24 + 4 + 4 unequal charges on the sphere S² with the logarithmic repulsion −ln r

32 classical particles lie on the unit sphere in ℝ³: 24 of kind A with charge q = 1, 4 of kind B with charge q = 2 and 4 of kind C with charge q = 3. A pair at chord distance r has the energy qq′ times −ln r. Enclose the lowest total energy E₀.

Bounds are rounded outwards (lower ones down, upper ones up). Unless stated otherwise, gaps come from the printed bounds, and shares of the gap are rounded so that they add up.

With t = x·y = 1 − r²/2, two unit charges have f(t) = −½ ln(2 − 2t). The zonal polynomials of S² are P₁ = t, P₂ = (3t² − 1)/2, P₃ = (5t³ − 3t)/2, P₄ = (35t⁴ − 30t² + 3)/8, … By the addition theorem, Σ_ij z_i z_j P_k(t_ij) ≥ 0 for any weights z.

First take z = q. Then any h = Σ c_k P_k ≤ f with c₁, c₂, … ≥ 0 gives E₀ ≥ [1936c₀ − 76h(1)]/2, as Σq = 44 and Σq² = 76. That is the Delsarte–Yudin problem for M = 484/19 ≈ 25.474 equal particles. If their low multipoles vanished, a particle's partners would have Σ t^j = M⟨t^j⟩ − 1, with the uniform average ⟨t^j⟩, that is −1, 7.4912, −1, 4.0947, −1, 2.6391, … The best h of degree m touches f at the nodes t of their Gauss or Radau rule, with weights w, and proves 38 Σ w f. The table skips some m, and uses the unrounded t and w.
m | t (w) | f(t) | lower bound
1 | −0.041 (24.47) | −0.3666 | −341.0
2 | −1 (6.09), 0.277 (18.39) | −0.6931, −0.1847 | −289.4
3 | −0.598 (12.11), 0.505 (12.36) | −0.5811, 0.005234 | −265.0
4 | −1 (2.67), −0.330 (12.34), 0.607 (9.46) | −0.6931, −0.4891, 0.1198 | −256.62
5 | −0.791 (6.58), −0.068 (10.62), 0.677 (7.28) | −0.6379, −0.3795, 0.2178 | −252.35
8 | −1 (0.33), −0.856 (3.72), −0.420 (7.05), 0.183 (7.8), 0.726 (5.58) | −0.6931, −0.6557, −0.5220, −0.2458, 0.3001 | −250.35

A single h touches f at the same t for all pairs, whatever their charges. Instead give pairs of the kinds a and b their own h_ab = c_ab + Σ G_k[a, b] P_k ≤ f. If the matrices G_k are positive semidefinite, each multipole term T_k = ½ Σ_ij q_i q_j G_k[a_i, a_j] P_k(t_ij) is nonnegative, and E is a constant plus Σ_pairs qq′(f − h_ab) + Σ T_k. A certificate of degree 3, checked in interval arithmetic, is
h_AA = −0.2456 + 0.64 P₁ + 0.246 P₂ + 0.104 P₃
h_AB = −0.246 + 0.629 P₁ + 0.235 P₂ + 0.09 P₃
h_AC = −0.2476 + 0.619 P₁ + 0.224 P₂ + 0.079 P₃
h_BB = −0.248 + 0.619 P₁ + 0.225 P₂ + 0.08 P₃
h_BC = −0.2494 + 0.609 P₁ + 0.214 P₂ + 0.068 P₃
h_CC = −0.2519 + 0.6 P₁ + 0.204 P₂ + 0.061 P₃
The G_k pass an exact positivity test, with determinants 4.2×10⁻⁷, 4.0×10⁻⁹, 2.0×10⁻⁷. The constant is qq′c_ab for each pair, less ½q² Σ_k G_k[a, a] for each particle:
E₀ ≥ 276 × (−0.2456) + 192 × (−0.246) + 288 × (−0.2476) + 24 × (−0.248) + 96 × (−0.2494) + 54 × (−0.2519) − 12 × 0.99 − 8 × 0.924 − 18 × 0.865 = −264.6654.

Semidefinite programs give the best certificates. The middle columns are the dual optimum's nearest shell with at least 0.05 partners, as t (partners), and are uncertified.
degree | A around A | A around B | A around C | B around B | B around C | C around C | lower bound | seconds
1 | −0.006 (23) | −0.03 (24) | −0.055 (24) | −0.054 (3) | −0.08 (4) | −0.107 (3) | −340.8 | 0.07
2 | 0.324 (17.88) | 0.291 (17.48) | 0.256 (17.12) | 0.256 (2.85) | 0.22 (2.8) | 0.182 (2.76) | −289.1 | 0.1
3 | 0.563 (12.6) | 0.522 (11.36) | 0.476 (10.41) | 0.479 (1.45) | 0.432 (2.42) | 0.383 (2.01) | −264.4 | 0.2
6 | 0.79 (6.37) | 0.729 (3.91) | 0.648 (5.64) | 0.666 (2.33) | 0.585 (1.08) | 0.504 (1.85) | −249.56 | 0.3
10 | 0.839 (3.53) | 0.762 (5.32) | 0.7 (5.59) | 0.666 (0.24) | 0.599 (1.18) | 0.526 (0.58) | −248.050 | 0.7
16 | 0.84 (3.37) | 0.767 (4.94) | 0.7 (6.18) | 0.681 (0.56) | 0.607 (0.94) | 0.527 (0.29) | −248.0143 | 1.6
24 | 0.84 (3.19) | 0.766 (5.2) | 0.7 (6.71) | 0.681 (0.53) | 0.606 (0.78) | 0.525 (0.07) | −248.0131 | 3.1

The best of 800 numerical descents (point group C1) has its nearest pairs in these ranges (up to four in a row).
pairs | t (partners) | energy of all such pairs
A around A | 0.87 to 0.69 (3.67), 0.61 to 0.34 (3.83), 0.27 to −1 (15.5) | −65.96891
A around B | 0.79 to 0.73 (5), 0.56 (0.25), 0.45 to 0.04 (7.25), −0.02 to −0.24 (4) | −43.93884
A around C | 0.73 to 0.68 (5), 0.4 (0.25), 0.33 to 0.22 (5.75), 0.03 to −0.31 (5.5) | −79.10255
B around B | 0.68 (0.5), 0.22 (0.5), −0.24 to −0.26 (1), −0.7 (0.5) | −8.62801
B around C | 0.61 to 0.57 (1), 0.14 (0.5), −0.22 to −0.39 (2), −0.8 (0.25) | −31.82131
C around C | 0.54 (1), 0.04 (0.5), −0.37 (0.5), −0.76 (0.5) | −18.48433
So −248.0131 ≤ E₀ ≤ −247.9439. Relative to the correlation energy (the 68.32 saved over random positions), the gap is 3.5% with a single h of degree 8, and with matrices 136% at degree 1, 60% at 2, 24% at 3, 2.4% at 6, 0.16% at 10, 0.10% at 16 and 0.10% at 24.

From unrounded values, the last gap comes from f − h on AA pairs (30%), T₁₀ (9%), f − h on AB pairs (8%), T₁₁ (8%) and other terms, each no larger (45% in all). In the degree-24 certificate, the top eigenvectors of G₁, G₂, …, times the charges, weight a C 2.86, 2.59, 2.2, 1.7, 1.12, 0.49, −0.17 times as much as an A, against the charge ratio 3.